Cutting a C₂₂H₁₆ cation with four hexagons into fragments: lower bounds in the Hubbard model

The neutral parent is C₂₂H₁₆, with the SMILES C=Cc1ccc(C=C)c2c1ccc1ccc3ccccc3c12. Its 22 carbons, numbered in that order, have one π orbital each, and the 25 bonds are 1–2–…–8, 9–10–…–22, 3–10, 6–9, 9–22, 13–22 and 16–21. The Hamiltonian is H = −Σ tᵢⱼhᵢⱼ + U Σ nᵢ↑nᵢ↓, where hᵢⱼ = Σσ (c†ᵢσ cⱼσ + h.c.) hops along a bond. The hopping tᵢⱼ is 1.1 on 1–2 and 7–8, 0.9 on 2–3 and 6–7, and 1 on the other bonds, with U = 3.

We bound E₀, the lowest energy of this finite lattice model with 21 π electrons, using interacting pieces of at most six atoms.

Bounds are rounded outwards (lower ones down, upper ones up), unless marked “about”. Gaps and percentages come from the printed numbers.

From above, the best determinant found gives −15.379 and a matrix-product state of bond dimension 300 gives E₀ ≤ −18.038, with a hopping energy of −26.7. For a lower bound, put xᵢ = nᵢ − 1 and qᵢ = xᵢ²/2. Since Σxᵢ = −1, the on-site terms equal 3Σqᵢ − 1.5, and any multiple μ(Σxᵢ + 1) can be subtracted. If H is cut into pieces, E₀ is at least the sum of their lowest eigenvalues, each taken over all electron numbers N and spins S (Anderson's bound).

Start with the bonds. Each term is shared equally among those of the 25 pieces that contain it. Here μ = −1.8, which leaves a constant of 0.3. Like pieces share a row.

piece | how many | N, S | energy ≥
−1.1h₁₂ + 3q₁ + 1.5q₂ + 1.8x₁ + 0.9x₂ | 2 | 2, 0 | −1.409
−0.9h₂₃ + 1.5q₂ + q₃ + 0.9x₂ + 0.6x₃ | 2 | 2, 0 | −1.293
−h₃₄ + q₃ + 1.5q₄ + 0.6x₃ + 0.9x₄ | 8 | 2, 0 | −1.482
−h₃,₁₀ + q₃ + q₁₀ + 0.6(x₃ + x₁₀) | 7 | 2, 0 | −1.562
−h₄₅ + 1.5(q₄ + q₅) + 0.9(x₄ + x₅) | 6 | 2, 0 | −1.387

So E₀ ≥ 0.3 − 2×1.409 − 2×1.293 − 8×1.482 − 7×1.562 − 6×1.387 = −36.216. The pieces' ground states disagree: ⟨q₂⟩ is 0.151 in {1, 2} but 0.172 in {2, 3} (the trial state has 0.139). Moving a little of a term to the piece where it contributes the higher energy raises the sum.

The next table tunes the shares, then adds a free-electron piece that spans the whole graph (its minimum is −Σ|one-electron levels|), and then lets overlapping pieces trade terms Sᵢ·Sⱼ, xᵢxⱼ and longer hops that cancel in the sum. Each entry has its own tuned μ. A piece that lies inside a larger one is dropped. A linking piece is a bond that those rings miss, with its neighbours if that makes at most six.

pieces | how many | atoms in each | equal | tuned | free piece | trades | gap/hopping energy | seconds
bonds | 25 | 2 | −36.13 | −35.92 | −26.04 | −26.04 | 30% | 3.0
stars (an atom and its neighbours) | 20 | 3–4 | −22.96 | −21.26 | −21.25 | −21.09 | 11% | 4.6
connected triples | 36 | 3 | −25.62 | −23.95 | −22.63 | −22.32 | 16% | 7.9
hexagons with linking pieces | 6 | 5–6 | −21.95 | −21.49 | −20.76 | −20.42 | 8.9% | 12
connected sets of four | 62 | 4 | −25.64 | −20.89 | −20.89 | −20.32 | 8.5% | 82
bonds with all their neighbours | 23 | 4–6 | −23.05 | −20.57 | −20.57 | −19.66 | 6.1% | 65

For the bonds with all their neighbours, the three steps remove 49%, 0% and 18% of the equal shares' gap. The connected sets of four end above the hexagons with linking pieces, although the latter have up to six atoms. Without the free piece, the tuned bonds do worse than simply dropping U, which gives about −29.82.

Here is a whole certificate on the hexagons with linking pieces, with the shares from the column “free piece” rounded. Here μ = −0.9, which leaves a constant of −0.6. A piece's slack is its mean in the trial state less its bound.

piece | copies | N, S | energy ≥ | slack
−1.1h₁₂ − 0.9h₂₃ − 0.4(h₃₄ + h₃,₁₀) + 3(q₁ + q₂) + 2q₃ + 0.4q₄ + 0.6q₁₀ + 0.9(x₁ + x₂) + 0.4x₃ + 0.1(x₄ + x₁₀) | 1 | 5, 1/2 | −2.176 | 0.214
−0.5h₃₄ − 0.3(h₃,₁₀ + h₆₉) − h₄₅ − 0.6h₅₆ − 0.2h₉,₁₀ + q₃ + q₆ + 2.6(q₄ + q₅) + 1.2q₉ + 0.9q₁₀ + 0.5(x₃ + x₆) + 0.8(x₄ + x₅) + 0.3(x₉ + x₁₀) | 1 | 5, 1/2 | −2.194 | 0.316
−0.3h₅₆ − 0.8h₆₇ − 0.4h₆₉ − 1.1h₇₈ + 0.4q₅ + 2q₆ + 3(q₇ + q₈) + 0.6q₉ + 0.1(x₅ + x₉) + 0.4x₆ + 0.9(x₇ + x₈) | 1 | 5, 1/2 | −1.988 | 0.198
−0.4h₉,₁₀ − 0.3(h₉,₂₂ + h₁₃,₂₂) − 0.7(h₁₀,₁₁ + h₁₂,₁₃) − 0.9h₁₁,₁₂ + 1.2q₉ + 1.5(q₁₀ + q₁₃) + 3(q₁₁ + q₁₂) + 1.6q₂₂ + 0.4x₉ + 0.5(x₁₀ + x₁₃ + x₂₂) + 0.9(x₁₁ + x₁₂) | 1 | 5, 1/2 | −2.259 | 0.496
−0.7(h₁₃,₁₄ + h₁₅,₁₆) − 0.3(h₁₃,₂₂ + h₁₆,₂₁ + h₂₁,₂₂) − 0.9h₁₄,₁₅ + 1.5q₁₃ + 3(q₁₄ + q₁₅) + 1.4(q₁₆ + q₂₂) + q₂₁ + 0.4(x₁₃ + x₁₆ + x₂₁ + x₂₂) + 0.9(x₁₄ + x₁₅) | 1 | 6, 0 | −2.206 | 0.539
−0.7(h₁₆,₁₇ + h₂₀,₂₁) − 0.3h₁₆,₂₁ − (h₁₇,₁₈ + h₁₈,₁₉ + h₁₉,₂₀) + 1.6q₁₆ + 3(q₁₇ + q₁₈ + q₁₉ + q₂₀) + 2q₂₁ + 0.5(x₁₆ + x₂₁) + 0.9(x₁₇ + x₁₈ + x₁₉ + x₂₀) | 1 | 6, 0 | −3.324 | 0.294
−0.1(h₃₄ + h₅₆ + h₆₇ + h₁₁,₁₂ + h₁₄,₁₅) − 0.3(h₃,₁₀ + h₆₉ + h₁₀,₁₁ + h₁₂,₁₃ + h₁₃,₁₄ + h₁₅,₁₆ + h₁₆,₁₇ + h₂₀,₂₁) − 0.4(h₉,₁₀ + h₁₃,₂₂ + h₁₆,₂₁) − 0.7(h₉,₂₂ + h₂₁,₂₂) + 0.1x₉ | 1 | free | −6.228 | 0.880

So E₀ ≥ −0.6 − 2.176 − 2.194 − 1.988 − 2.259 − 2.206 − 3.324 − 6.228 = −20.975. The slacks add up to 2.937, which is this certificate's gap, and 30% of that lies in the free piece. The best entry in the table of all the cuts gives −19.66 ≤ E₀ ≤ −18.038.